Replacing the long-range repulsion in a C₁₂H₁₂ non-Kekulé diradical with one square by a short-range lower bound

The molecule is C₁₂H₁₂, with the SMILES [CH2]C(=C)C1=CC(=C([CH2])C=C)C1=C. Its 12 carbons, numbered in that order, have one π orbital each, and the 12 bonds are 1–2–3, 4–5–6–7–8, 9–10, 11–12, 2–4, 4–11, 6–11 and 7–9. The Hamiltonian is H = −t Σ hᵢⱼ + U Σ nᵢ↑nᵢ↓ + Σ Vᵢⱼ(nᵢ − 1)(nⱼ − 1), where hᵢⱼ = Σσ (c†ᵢσ cⱼσ + h.c.) hops along a bond. Here t = 2.4 eV and U = 11.13 eV. The geometry is idealized as flat, with bonds of 1.4 Å, regular rings, radial bonds from the rings and 120° angles in the chains; 1–2–4–5, 5–6–7–8 and 6–7–9–10 are trans. The last sum has each pair of atoms once. At r Å apart, Vᵢⱼ is the Mataga–Nishimoto form U/(1 + Ur/14.4) rounded to 0.01 eV, which at the shortest distances gives 5.35 eV at 1.40 Å, 4.40 eV at 1.98 Å and 3.87 eV at 2.425 Å.

E₀ is the lowest energy of this finite Pariser–Parr–Pople model with 12 π electrons. How much of the repulsion can a short-range model keep, while staying below it as an operator?

Bounds are rounded outwards (lower ones down, upper ones up), and the uniform repulsion W is rounded down. Errors come from the printed numbers.

Up to one-body terms the repulsion is ½Σᵢⱼ Vᵢⱼnᵢnⱼ, with Vᵢᵢ = U. Some of its rows are:
atom 1: 11.13, 5.35, 3.87, 3.87, 2.83, 2.59, 2.09, 1.93, 1.82, 1.56, 3.28, 3.13
atom 2: 5.35, 11.13, 5.35, 5.35, 3.71, 3.08, 2.37, 2.09, 2.09, 1.74, 3.71, 3.08
atom 3: 3.87, 5.35, 11.13, 3.87, 3.28, 2.59, 2.09, 1.82, 1.93, 1.62, 2.83, 2.38
atom 4: 3.87, 5.35, 3.87, 11.13, 5.35, 4.40, 3.08, 2.59, 2.59, 2.09, 5.35, 3.71
atom 5: 2.83, 3.71, 3.28, 5.35, 11.13, 5.35, 3.71, 2.83, 3.28, 2.49, 4.40, 3.08
atom 6: 2.59, 3.08, 2.59, 4.40, 5.35, 11.13, 5.35, 3.87, 3.87, 2.88, 5.35, 3.71

Put xᵢ = nᵢ − 1, so that Σxᵢ = 0; all eigenvalues below are on such neutral vectors. If V − W is positive semidefinite on them, dropping ½x·(V − W)x can only lower the energy. This is Onsager's argument, and it leaves the repulsion W and a one-body potential. The simpler model's ground state, tried in the full H, also gives an upper bound. A uniform on-site W can be as large as V's least eigenvalue, 4.457 eV, whose charge pattern is (0.08, −0.29, 0.09, 0.45, −0.33, 0.46, −0.34, 0.10, 0.16, −0.06, −0.46, 0.14). With W = 4.45 eV, the dropped term's mean in H's numerical ground state is spread over V's eigenvectors as follows.

eigenvalue v | ⟨x²⟩ along it | ½(v − 4.45)⟨x²⟩
4.457 | 0.5008 | 0.002
4.753 | 0.4860 | 0.074
5.085 | 0.4653 | 0.148
5.695 | 0.4243 | 0.264
5.960 | 0.3761 | 0.284
6.506 | 0.3173 | 0.326
7.071 | 0.1913 | 0.251
8.125 | 0.1149 | 0.211
9.266 | 0.1761 | 0.424
11.516 | 0.0647 | 0.229
16.993 | 0.0344 | 0.216

A small semidefinite program then chooses, for each of three ranges, a W that is positive semidefinite on neutral vectors and makes that mean nearly least, and V − W ⪰ 0 is checked exactly after rounding. The longest-ranged W is not shown. The table has each entry where some W isn't 0.

atom or pair | V | W on-site | W up to one bond
1 | 11.13 | 6.75 | 6.53
2 | 11.13 | 3.81 | 6.43
3 | 11.13 | 6.84 | 7.02
4 | 11.13 | 4.48 | 5.94
5 | 11.13 | 4.59 | 6.08
6 | 11.13 | 4.57 | 5.50
7 | 11.13 | 3.71 | 6.02
8 | 11.13 | 6.28 | 6.57
9 | 11.13 | 4.83 | 6.82
10 | 11.13 | 5.55 | 7.60
11 | 11.13 | 4.05 | 5.96
12 | 11.13 | 6.24 | 7.34
1–2 | 5.35 | 0 | 1.05
2–3 | 5.35 | 0 | 1.14
2–4 | 5.35 | 0 | 0.91
4–5 | 5.35 | 0 | 0.61
4–11 | 5.35 | 0 | 0.62
5–6 | 5.35 | 0 | 0.52
6–7 | 5.35 | 0 | 0.72
6–11 | 5.35 | 0 | 0.57
7–8 | 5.35 | 0 | 0.83
7–9 | 5.35 | 0 | 0.86
9–10 | 5.35 | 0 | 1.66
11–12 | 5.35 | 0 | 1.26

Each interacting model's energy is certified by Barta's inequality in Lieb's cone of spin-reflection-positive states, in about 17 s. The best determinant found, with Sᶻ = 1, gives −18.184 eV, which is 2.067 eV above the last row's upper bound. Errors are measured from that bound, as shares of this correlation energy.

W | largest eigenvalue of V − W | dropped term's mean in H's state | Σ⟨nᵢ↑nᵢ↓⟩ in the simpler model | E₀ ≥ | E₀ ≤ | lower bound's error
none (Hartree) | 16.99 | 9.439 | degenerate | −33.369 | – | 635%
uniform on-site | 12.54 | 2.429 | 1.89 | −23.021 | −19.841 | 134%
on-site | 11.91 | 1.701 | 1.77 | −22.169 | −19.990 | 93%
up to one bond | 8.62 | 0.730 | 1.67 | −21.034 | −20.191 | 38%
up to two bonds | 7.04 | 0.448 | 1.63 | −20.722 | −20.227 | 23%
all of V | 0.00 | 0.000 | 1.58 | −20.252 | −20.251 | –

Cutting V off in the fluctuations x, while keeping the one-body potential, isn't safe. Taking U alone or U and the bonds' Vᵢⱼ as W leaves least eigenvalues of −6.67 and −8.43 eV in V − W, and gives energies of about −14.016 and −20.282 eV, the first of which is above E₀.